Young-diagram inequalities for the SU(3) trimerized chain

For each n ∈ ℤ, the sites aₙ, bₙ and cₙ have three states (colours), P swaps two sites, and

H = Σₙ [−2 [P(aₙ, bₙ) + P(bₙ, cₙ)] + P(cₙ, aₙ₊₁)].

Bound the ground-state energy per cell, e, in exact rationals.

Bounds and percentage ranges are rounded outwards (lower ends down, upper ends up). The gap and percentages come from the printed bounds.

Averaged over n, let x = ⟨P(aₙ, bₙ) + P(bₙ, cₙ)⟩/2 and y = ⟨P(cₙ, aₙ₊₁)⟩, so that e = −4x + y. A block here is two groups of sites, with one coupling inside each and one between them. The sum P(A) of all swaps in a group equals Σ(column − row) over the boxes of its Young diagram, which has at most three rows and is written by row lengths. The swaps across are P(A; B) = P(A ∪ B) − P(A) − P(B), and α⊗β → γ gives the diagrams of A, B and A ∪ B. A block's lowest level, averaged over its images under the lattice's symmetries, is a linear inequality on the means, and a linear program combines these.

Single bonds give x ≤ 1 and y ≥ −1, so e ≥ −4 − 1 = −5. Such blocks of three, four, five or six gain nothing in x and y alone.

All two-group blocks of up to six among seven consecutive sites (ordered a₁, b₁, c₁, a₂, …), with 12 unknowns, stay at −5.

From above, take products of antisymmetrized blocks. A swap is −1 inside one, and between blocks its mean is the chance of equal colours. Periods of 1, 2, 3 and 4 cells were searched.
- Single sites, repeated every two cells: give colour 1 to a₁, b₁, c₁ and colour 2 to a₂, b₂, c₂. Then x = 1 and y = 0, so e ≤ −4.
- Pairs: nothing lower was found.
- Up to three sites: nothing lower was found.

Numerically, weighted clusters of 9 sites certify e ≥ −4.478 (4 s for the best cluster tried), and a matrix-product state of bond dimension 32 certifies e ≤ −4.433 (2 s). The gap between the rational bounds −5 and −4 is 1.00, about 29% of the best upper bound's depth below the infinite-temperature energy of −1. By the numerical bounds, the rational lower bound's own error is 52 to 57% of that gap.

The matrix-product state has x = 0.961 and y = −0.589 (uncertified). Its excess over −5 is the sum of each inequality's slack times its multiplier:

inequality | slack | multiplier | product
x ≤ 1 | 0.039 | 4 | 0.156
y ≥ −1 | 0.411 | 1 | 0.411

These products, from the rounded means, add up to 0.567.